Stability against breakup of charges (+2, −1, +2, −1, −2) of masses (∞, 5, 1.5, 1.5, 1) in a plane

Five point charges move in a continuous plane, with H = Σ pᵢ²/2mᵢ + Σᵢ<ⱼ qᵢqⱼ/rᵢⱼ and ħ = 1. Particles 1 to 5 have charges +2, −1, +2, −1, −2 and masses ∞, 5, 1.5, 1.5, 1. E is the bottom of the spectrum. Labels such as 12 name groups of particles. Is there a bound state, and by how much?

All bounds are rounded outwards (lower ones down, upper ones up), with T rounded up. Percentages come from the printed numbers and, except the first trial function's, are rounded down.

By the HVZ theorem the continuum starts at the lowest breakup into two fragments. A trial energy proves binding only against lower bounds on those. A fragment with no attraction counts as 0, and a pair with attraction −g/r and ν = 1/mᵢ + 1/mⱼ has −2g²/ν. Triples are bounded below by a verified local energy (Barta) or by their pairs, and quadruples by a splitting into triples. Upper bounds come from Gaussians or from their own breakups. Rounded outwards:
12: g = 2, ν = 0.2, energy −40
14: g = 2, ν = 2/3, energy −12
15: g = 4, ν = 1, energy −32
23: g = 2, ν = 13/15, energy [−9.231, −9.230]
34: g = 2, ν = 4/3, energy −6
35: g = 4, ν = 5/3, energy −19.2
123: [−40.058, −40.000], not shown to be below its pair 12
124: [−43.681, −43.540], at least 8.8% below its pair 12
125: [−50.854, −50.475], at least 26% below its pair 12
134: [−12.022, −12.000], not shown to be below its pair 14
135: [−32.664, −32.464], at least 1.4% below its pair 15
145: [−32.300, −32.133], at least 0.41% below its pair 15
234: [−11.975, −11.929], at least 29% below its pair 23
235: [−19.911, −19.768], at least 2.9% below its pair 35
345: [−19.287, −19.211], at least 0.057% below its pair 35
1234: [−46.571, −46.000]
1235: [−65.951, −61.422]
1245: [−51.133, −50.475]
1345: [−47.511, −40.244]
2345: [−20.445, −19.768]

The breakups are:
fragments | their charges | energy
124 + 35 | 0, 0 | [−62.881, −62.740]
1235 + 4 | +1, −1 | [−65.951, −61.422]
345 + 12 | −1, +1 | [−59.287, −59.211]
125 + 34 | −1, +1 | [−56.854, −56.475]
1245 + 3 | −2, +2 | [−51.133, −50.475]
1234 + 5 | +2, −2 | [−46.571, −46.000]
234 + 15 | 0, 0 | [−43.975, −43.929]
145 + 23 | −1, +1 | [−41.531, −41.363]
1345 + 2 | +1, −1 | [−47.511, −40.244]
123 + 45 | +3, −3 | [−40.058, −40.000]
135 + 24 | +2, −2 | [−32.664, −32.464]
235 + 14 | −1, +1 | [−31.911, −31.768]
2345 + 1 | −2, +2 | [−20.445, −19.768]
134 + 25 | +3, −3 | [−12.022, −12.000]
245 + 13 | −4, +4 | 0
The threshold is in [−65.951, −62.740]. If the lowest breakup has oppositely charged fragments, their 1/r tail binds them. So it's enough to get below the breakups whose fragments aren't oppositely charged, which lie at or above −62.881 (124 + 35).

A first trial function is exp(−Σ aᵢⱼrᵢⱼ²), with a₁₂ = 160, a₁₄ = 3.8, a₁₅ = 0.17, a₂₃ = 0.059, a₃₄ = 0.024, a₃₅ = 9.0 and the rest zero. Its kinetic energy is Σaν ≈ (160 × 0.2 + 3.8 × 2/3 + 0.17 × 1 + 0.059 × 13/15 + 0.024 × 4/3 + 9.0 × 5/3) ≈ 49.8. Each ⟨1/r⟩ is √(2π/Ω), where Ω is the pair's resistance in a network of conductances aᵢⱼ: Ω₁₂ = 0.006248, Ω₁₃ = 4.005, Ω₁₄ = 0.2617, Ω₁₅ = 3.967, Ω₂₃ = 4.008, Ω₂₄ = 0.2679, Ω₂₅ = 3.970, Ω₃₄ = 4.217, Ω₃₅ = 0.1104, Ω₄₅ = 4.179. The potential energy is −2 × 31.71 + 4 × 1.253 − 2 × 4.900 − 4 × 1.259 − 2 × 1.252 + 4.843 + 2 × 1.258 − 2 × 1.221 − 4 × 7.544 + 2 × 1.226 ≈ −98.6. The total, about −48.8, is 26% short of −65.951.

Sums of such Gaussians, with every aᵢⱼ locally optimized as a random search adds terms, under a growing cap on their widths, give in ball arithmetic the upper bounds U. Margins are relative, and rounded down.
Gaussians | U | margin below −65.951 | below −62.740 (no proof) | seconds
1 | −48.8 | −26.1% | −22.3% | 0.06
4 | −59.8 | −9.33% | −4.69% | 0.4
12 | −62.1 | −5.84% | −1.03% | 1.1
35 | −64.459 | −2.27% | 2.73% | 2.1
100 | −65.043 | −1.38% | 3.67% | 5.7
300 | −65.173 | −1.18% | 3.87% | 26

U first passes −62.881 with 35 Gaussians, so the system is bound. But U doesn't get below −65.951, so no least binding energy is proved. A separate splitting of H into triples gives E ≥ −78.42, so the binding energy is at most 15.7.

In the last trial state (⟨1/r⟩ is rounded so as to raise the energy, and ⟨r⟩ is uncertified):
pairs | qᵢqⱼ | ⟨1/r⟩ | ⟨r⟩ | ⟨r⟩ of the pair alone
12 | −2 | 37.935 | 0.0543 | 0.0500
13 | +4 | 4.8725 | 0.307 | –
14 | −2 | 6.1078 | 0.326 | 0.167
15 | −4 | 8.5949 | 0.254 | 0.125
23 | −2 | 5.2375 | 0.310 | 0.217
24 | +1 | 5.4919 | 0.333 | –
25 | +2 | 7.0852 | 0.265 | –
34 | −2 | 4.9007 | 0.392 | 0.333
35 | −4 | 8.6199 | 0.232 | 0.208
45 | +2 | 3.8621 | 0.419 | –
Its potential energy is thus V ≤ −130.34, and its kinetic energy is found to be T ≤ 181.74/m₂ + 12.254/m₃ + 5.8588/m₄ + 16.752/m₅. For other masses the same state, best dilated, gives E ≤ −V²/(4T). That proves binding if it's below each breakup whose fragments don't have opposite charges, since a 1/r tail binds any that do. For a fragment of three or more, lighter particles keep the lower bound, and ones f times as heavy at worst multiply it by f. For example:
change | T | E ≤ | those breakups ≥ | verdict
m₂ × 0.8 | 74.263 | −57.19 | −62.89 (124 + 35) | undecided
m₂ × 1.25 | 57.906 | −73.34 | −73.81 (124 + 35) | undecided
m₃ × 0.8 | 67.218 | −63.18 | −61.14 (124 + 35) | bound
m₃ × 1.25 | 63.542 | −66.83 | −64.56 (124 + 35) | bound
m₄ × 0.8 | 66.152 | −64.20 | −62.89 (124 + 35) | bound
m₄ × 1.25 | 64.395 | −65.95 | −73.81 (124 + 35) | undecided
m₅ × 0.8 | 69.364 | −61.22 | −60.38 (124 + 35) | bound
m₅ × 1.25 | 61.825 | −68.69 | −65.50 (124 + 35) | bound